Two-electron density-matrix bounds for IF⁺ at 3.2 Å, (9e, 8o)

The bond is stretched from 1.88 to 3.2 Å. H is the Coulomb Hamiltonian of 9 electrons in the 8 natural orbitals of a ²B₁ CASSCF/def2-SVP (core potential on I) solution, with 12 inner orbitals (7 a₁, 1 a₂, 2 b₁, 2 b₂) kept full. This finite model is defined by its integrals in double precision, and its lower bounds say nothing about the continuum.

Orbitals (C2v labels; main atomic weights; outer means beyond the valence shells):
1 (b₂): I 5pπ
2 (b₁), 3 (b₂): F 2pπ
4 (a₁): σ; F 2p 50%, I 5p 49%
5 (b₁): I 5pπ
6 (a₁): σ*; I 5p 50%, F 2p 49%
7 (a₁), 8 (a₂): outer F dδ

The determinant Φ with occupations |22221000⟩ and unpaired spins up lies at −395.3553 hartree. E is H's lowest doublet eigenvalue, in millihartree (mEh) from there, and −E will be called the correlation energy. How closely does each positivity condition bound E, and what does it forbid?

Energy bounds are rounded outwards (lower ones down, upper ones up). The gaps and percentages that follow come from the printed numbers, and are rounded down where marked ≥.

⟨H⟩ is linear in the one- and two-electron density matrices (the moments), so its minimum under conditions that every state obeys is a lower bound, here certified in interval arithmetic. The minimizing moments are called the optimum. With annihilators a, occupations n = a†a and their total N, ⟨B†B⟩ ≥ 0 for any linear combination B of monomials aa (D), a†a† (Q) or a†a (G). For aaa (T1) or a†aa (T2), the three-electron terms cancel in ⟨B†B + BB†⟩ ≥ 0. With S_z = S = 1/2, the sum rules are ⟨X(N↑ − 5)⟩ = ⟨X(N↓ − 4)⟩ = ⟨XS₊⟩ = 0 for X = 1 or a†a. They fix 10 ↑↑, 20 ↑↓ and 6 ↓↓ electron pairs, and 3, 12 and 6 hole pairs. The 804 distinct moments fill blocks of these sizes.
operators | A₁ | A₂ | B₁ | B₂
D, Q, ΔS_z = 0 | 18 | 14 | 16 | 16
D, Q, ΔS_z = ±1 | 5 | 7 | 8 | 8
G, ΔS_z = 0 | 36 | 28 | 32 | 32
G, ΔS_z = ±1 | 18 | 14 | 16 | 16
T1, ΔS_z = ±1/2 | 54 | 58 | 56 | 56
T1, ΔS_z = ±3/2 | 11 | 17 | 14 | 14
T2, ΔS_z = ±1/2 | 186 | 182 | 184 | 184
T2, ΔS_z = ±3/2 | 54 | 58 | 56 | 56

H couples Φ by V = 252 mEh to a function with occupations |22201200⟩ that lies Δ = 102 above it, so those two alone reach about Δ/2 − √(V² + Δ²/4) = −206. Full CI (588 ²B₁ functions) gives a state Ψ with the leading weights |22221000⟩ 0.466, |22201200⟩ 0.313, |22211100⟩ 0.217, |12121200⟩ 0.0016, |21121011⟩ 0.00050, |22021200⟩ 0.00035 and occupations 1.998, 1.997, 1.995, 1.155, 1.000, 0.849, 0.002, 0.002. With such a weight, Φ may lie well above the Hartree–Fock determinant, which would make relative gaps look smaller. Another doublet lies only about 1.5 mEh higher, so an optimum may resemble a mixture of states more than Ψ. Ψ proves E ≤ −234.7839 and is numerically exact, so a lower bound's gap to that is its own slack. Among cheaper upper bounds, CISD (78 functions) gives −225.7, CISDT (246 functions) gives −229.3 and CISDTQ (460 functions) gives −234.7723, with excitations counted by orbital occupations.

In the ladder, Pauli caps each spin orbital at one electron. An eigenvalue is the least value of a condition's mean square over B with coefficients of norm 1, and the last column has those below −10⁻⁵ of the next two conditions, at each optimum.
conditions | E ≥ | gap | gap over −E | seconds | eigenvalues
D | −7193 | 6958.2161 | 2964% | 0.3 | Q −3.5, G −16
D+Pauli | −7093 | 6858.2161 | 2921% | 0.2 | Q −1.0, G −6.3
DQ | −525 | 290.2161 | 124% | 0.4 | G −0.41, T1 −0.34
DG | −351.8 | 117.0161 | 50% | 0.5 | Q −0.27, T1 −0.27
DQG | −237.29 | 2.5061 | 1.1% | 0.6 | T1 −0.0063, T2 −0.013
DQG+T1 | −236.748 | 1.9641 | 0.84% | 1.5 | T2 −0.0099
DQG+T2 | −234.9428 | 0.1589 | 0.068% | 9.8 | T1 −0.00065
DQG+T1+T2 | −234.8224 | 0.0385 | 0.016% | 11 | –

D alone lets orbital 5 [I 5pπ] hold 4.49 electrons, and Pauli closes 1.4% of the D gap.

The D+Pauli optimum violates Q, for example on orbital 5 [I 5pπ]. For B = a†₅↑a†₅↓, B†B = (1−n₅↑)(1−n₅↓) = 1 − n₅↑ − n₅↓ + n₅↑n₅↓ has the rounded mean 0.000 in Ψ, but −1.000 in that optimum. In all, Q closes 96% of the D+Pauli gap. Imposing this inequality alone gives E ≥ −7054, or 0.6% of the gain from Q.

The DQ optimum violates G, for example on orbitals 4 [σ], 5 [I 5pπ] and 6 [σ*]. Take B₁ = a†₅↑a₄↓ and B₂ = a†₅↑a₆↓.
rounded mean of | Ψ | DQ
B₁†B₁ = n₄↓(1−n₅↑) = n₄↓ − n₄↓n₅↑ | 0.000 | 0.079
B₂†B₂ = (1−n₅↑)n₆↓ = n₆↓ − n₅↑n₆↓ | 0.000 | 0.013
B₁†B₂ = (1 − n₅↑)a†₄↓a₆↓ | 0.000 | −0.308
In the last column the cross term's size exceeds the Cauchy–Schwarz limit √(0.079×0.013) = 0.032. For B = B₁ + B₂, ⟨B†B⟩ = 0.079 + 0.013 − 2×0.308 = −0.524, against 0.000 in Ψ. In all, G closes 99.1% of the DQ gap. Imposing this 2×2 block alone gains next to nothing. All of G on these 3 orbitals gains next to nothing.

The DG optimum violates Q, for example on orbital 2 [F 2pπ]. For B = a†₂↑a†₂↓, B†B = (1−n₂↑)(1−n₂↓) = 1 − n₂↑ − n₂↓ + n₂↑n₂↓ has the mean 0.001 in Ψ, but −0.114 in that optimum. In all, Q closes 98% of the DG gap. Imposing this inequality alone gives E ≥ −337.0, or 13% of the gain from Q.

The DQG optimum violates T1, for example on orbitals 2, 3 [F 2pπ] and 7 [outer F dδ]. For B = a₇↓a₃↓a₂↓ (braces are anticommutators), {B†, B} = n₂↓n₃↓n₇↓ + (1−n₂↓)(1−n₃↓)(1−n₇↓) = 1 − n₂↓ − n₃↓ − n₇↓ + n₂↓n₃↓ + n₂↓n₇↓ + n₃↓n₇↓ has the rounded mean 0.0000 in Ψ, but −0.0008 in that optimum. In all, T1 closes 22% of the DQG gap. Imposing this inequality alone gives E ≥ −237.27, or 3.7% of the gain from T1. All of T1 on these 3 orbitals gives E ≥ −237.22, or 13% of that gain.

The DQG optimum violates T2, for example on orbitals 4 [σ], 5 [I 5pπ] and 6 [σ*]. For B = a†₅↑a₆↓a₄↓, {B†, B} = n₄↓(1−n₅↑)n₆↓ + (1−n₄↓)n₅↑(1−n₆↓) = n₅↑ − n₄↓n₅↑ + n₄↓n₆↓ − n₅↑n₆↓ has the rounded mean 0.000 in Ψ, but −0.003 in that optimum. In all, T2 closes 94% of the DQG gap. Imposing this inequality alone gains next to nothing. All of T2 on these 3 orbitals gives E ≥ −237.27, or 0.9% of the gain from T2.

T2 closes 98% of the DQG+T1 gap. Its eigenvalue −0.0099 at that optimum belongs to B = 0.36 a†₆↑a₅↓a₅↑ + 0.36 n₅↓a₆↓ + 0.31 a†₄↑a₅↓a₅↑ − 0.30 n₅↓a₄↓ − 0.26 n₄↓a₆↓ + …

The optima's moments, here and above, are uncertified. In this selection, n with no arrow counts both spins, and S is an orbital's spin.
rounded mean of | Ψ | DQG+T1+T2 | DQG+T1 | DQG | DQ
n₁ | 1.998 | 1.997 | 1.945 | 1.951 | 1.537
n₂ | 1.997 | 1.996 | 1.961 | 1.955 | 1.742
n₃ | 1.995 | 1.995 | 1.924 | 1.935 | 1.722
n₄ | 1.155 | 1.157 | 1.218 | 1.212 | 1.543
n₅ | 1.000 | 1.001 | 1.029 | 1.035 | 1.000
n₆ | 0.849 | 0.850 | 0.918 | 0.907 | 1.437
n₇, n₈ | 0.002 | 0.002 | 0.002 | 0.003 | 0.009
a†₆↑a†₆↓a₄↓a₄↑ | −0.382 | −0.382 | −0.351 | −0.352 | 0.000
a†₇↑a†₇↓a₂↓a₂↑ | −0.018 | −0.018 | −0.023 | −0.023 | −0.067
a†₇↑a†₇↓a₃↓a₃↑ | −0.017 | −0.017 | −0.021 | −0.022 | −0.064
S₄·S₅ | −0.109 | −0.109 | −0.089 | −0.087 | −0.144
S₅·S₆ | −0.109 | −0.109 | −0.087 | −0.089 | −0.170

So −234.8224 ≤ E ≤ −234.7839. CISD provably holds at least 225.7/237.29 ≥ 95.1% of the correlation energy by DQG, and 225.7/234.8224 ≥ 96.1% by DQG+T1+T2.